Bounds on the magnetization of the ionic Hubbard model on a chain with triangles and five sites per cell at n = 1

Spin-½ electrons move on an infinite one-dimensional lattice with sites A, B, C, D and E in each cell. Each cell's bonds, with the far end's cell offset in brackets, are of four types:
  α: A–B
  β: B–D
  γ: C–D, D–E, C–D(1), E–D(1)
  δ: C–E
Coordination numbers are 1 for A, 2 for B, 3 for C and E, and 5 for D.

  H = −Σ_bonds t T_ij + Σ_sites [U d_i + ε n_i],

with T_ij = Σ_σ (c†_iσ c_jσ + h.c.), n_i = n_i↑ + n_i↓ and d_i = n_i↑ n_i↓. Here t = 1 and U = 6; ε = −1 on A; ε = 1 on B, C, D and E. There is n = 1 electron per site. Let m be twice the total Sᶻ per site, and e(m) the lowest energy per site at that m. How large can m be in a ground state, with and without a field term −b m?

Bounds are rounded outwards (lower ones down, upper ones up), the lines' intercepts down and trial values Φ up; a tiny safety margin can shift even round values. Percentages come from the printed numbers, and the percentage of saturation is rounded up.

Lower bounds come from Anderson's argument. In a symmetry-averaged state equivalent terms have equal means, so one cell of H − μ Σ n_i − 2bSᶻ has the same mean as any cluster operator h with the same total coefficient for each type of term. That mean is at least the lowest level of h over all particle numbers, or the sum of these if several clusters share h. The equivalent sites are C ~ E. The coefficients are optimized on the sites A0 B0 C0 D0 (I) and C0 D0 E0 D1 (II), and then on C0 D0 E0 A1 B1 C1 D1 E1, there with T_ij and S_i·S_j allowed on further pairs (S_i the spin at i), in 17 s a point. Sites are named by position, so B1 is site B of cell 1. Upper bounds are from matrix-product states of bond dimension up to 56. The gap between the two is given relative to the energy 0.4739 that the lowest trial state gains over uncorrelated sites, filled at random so as to minimize just the on-site terms. These have energy 0.6000.

At m = 1/5, with sites numbered from 1 as listed, the coefficients on four sites, at μ = 3.55 and b = 0.16, round to
  h on I = −T_12 − T_24 − 0.3 T_34 + 6 d_1 + 6 d_2 − 0.1 d_3 + 2.93 d_4 − 4.55 n_1 − 2.55 n_2 + 0.04 n_3 − 1.1 n_4 − 0.32 Sᶻ_1 − 0.32 Sᶻ_2 − 0.12 Sᶻ_3 + 0.04 Sᶻ_4.
  h on II = −3.7(T_12 + T_14 + T_23 + T_34)/4 − T_13 + 12.1(d_1 + d_3)/2 + 3.07(d_2 + d_4)/2 − 5.14(n_1 + n_3)/2 − 1.45(n_2 + n_4)/2 − 0.52(Sᶻ_1 + Sᶻ_3)/2 − 0.36(Sᶻ_2 + Sᶻ_4)/2.
With 0, 1, 2, … electrons the lowest levels are about 0.00, −5.16, −8.21, −9.438, −9.442, −9.443, −8.23, −5.86, −1.49 on I; 0.00, −4.60, −7.89, −8.539, −8.539, −8.04, −6.41, −2.62, 1.99 on II. The proved minima give e ≥ [−9.4433 − 8.5394 + 3.55 × 5 + 0.16]/5 ≥ −0.0146. A separate certificate, not shown, has less rounded coefficients, and its own minima over all particle numbers give −0.0135.

At m = 13/15, the coefficients on four sites, at μ = 3.26 and b = 1.41, round to
  h on I = −T_12 − T_24 + 6 d_1 + 6 d_2 − 0.08 d_4 − 4.26 n_1 − 2.26 n_2 − 2.82 Sᶻ_1 − 2.82 Sᶻ_2 − 0.01 Sᶻ_3 − 0.58 Sᶻ_4.
  h on II = −4(T_12 + T_14 + T_23 + T_34)/4 − T_13 + 12(d_1 + d_3)/2 + 6.08(d_2 + d_4)/2 − 4.52(n_1 + n_3)/2 − 2.26(n_2 + n_4)/2 − 5.63(Sᶻ_1 + Sᶻ_3)/2 − 2.24(Sᶻ_2 + Sᶻ_4)/2.
The levels are about 0.00, −6.11, −9.627, −9.632, −9.635, −9.632, −9.627, −6.84, −1.12 on I; 0.00, −5.67, −8.34, −10.03, −10.715, −9.58, −7.11, −1.63, 4.52 on II. The proved minima give e ≥ [−9.6351 − 10.7151 + 3.26 × 5 + 1.41 × 13/3]/5 ≥ 0.4119. A separate certificate with less rounded coefficients gives 0.4125.

The table's other lower bounds, including all those on 8 sites, come from separate certificates that are not shown. Unless stated otherwise, what follows uses the better lower bound in each row. Full polarization is m = 1. Each certificate holds at every m, as a line of slope b below e(m).
m | lower bound, 4 sites | lower bound, 8 sites | upper bound | gap | the better bound's line
0 | −0.0357 | 0.0994 | 0.1261 | 5.6% | 0.0994
1/5 | −0.0135 | 0.1008 | 0.1410 | 8.5% | 0.0736 + 0.136m
2/5 | 0.0234 | 0.1550 | 0.1892 | 7.2% | 0.0394 + 0.289m
3/5 | 0.1105 | 0.2172 | 0.2449 | 5.8% | −0.0132 + 0.384m
4/5 | 0.3187 | 0.3595 | 0.3915 | 6.8% | −0.6021 + 1.202m
13/15 | 0.4125 | 0.4397 | 0.4564 | 3.5% | −0.6021 + 1.202m
The fully polarized state is a single product state, with e(1) = 0.6 exactly.

Without a field, no line may lie above a trial energy at the ground state's m. Here the state with m = 0 reaches 0.1261, so m ≤ (0.1261 − 0.0394)/0.289 ≤ 0.30. That is 30% of saturation at most. By convexity and spin reversal e(0) is the minimum, so full polarization costs at least 0.6000 − 0.1261 = 0.4739 and at most 0.6000 − 0.0994 = 0.5006 per site. To beat the state with m = 13/15, saturation needs b ≥ (0.6000 − 0.4564)/(2/15) ≥ 1.077.

In a field, m minimizes e − bm. A line a + sm and a trial value Φ of e − bm then require a + (s − b)m ≤ Φ.
  At b = 0.2 the state with m = 1/5 reaches 0.1010, so m ≤ (0.1010 + 0.0132)/(0.384 − 0.2) ≤ 0.63.
  At b = 0.5 the state with m = 3/5 reaches −0.0551, so m ≥ (−0.0551 − 0.0394)/(0.289 − 0.5) ≥ 0.44 and m ≤ (−0.0551 + 0.6021)/(1.202 − 0.5) ≤ 0.78.
  At b = 0.7 the state with m = 3/5 reaches −0.1751, so m ≥ (−0.1751 − 0.0394)/(0.289 − 0.7) ≥ 0.52 and m ≤ (−0.1751 + 0.6021)/(1.202 − 0.7) ≤ 0.86.
  At b = 1 the state with m = 13/15 reaches −0.4102, so m ≥ (−0.4102 + 0.0132)/(0.384 − 1) ≥ 0.64 and m ≤ (−0.4102 + 0.6021)/(1.202 − 1) ≤ 0.95.

Convexity also brackets the field that holds a given m between chords (lower limits under 0.01 are left out):
  m = 1/5: b ≤ (0.2449 − 0.1008)/0.4 ≤ 0.37
  m = 2/5: b ≥ (0.1550 − 0.1261)/0.4 ≥ 0.07 and b ≤ (0.2449 − 0.1550)/0.2 ≤ 0.45
  m = 3/5: b ≥ (0.2172 − 0.1410)/0.4 ≥ 0.19 and b ≤ (0.3915 − 0.2172)/0.2 ≤ 0.88
  m = 4/5: b ≥ (0.3595 − 0.2449)/0.2 ≥ 0.57 and b ≤ (0.6000 − 0.3595)/0.2 ≤ 1.21
  m = 13/15: b ≥ (0.4397 − 0.2449)/(4/15) ≥ 0.73 and b ≤ (0.6000 − 0.4397)/(2/15) ≤ 1.21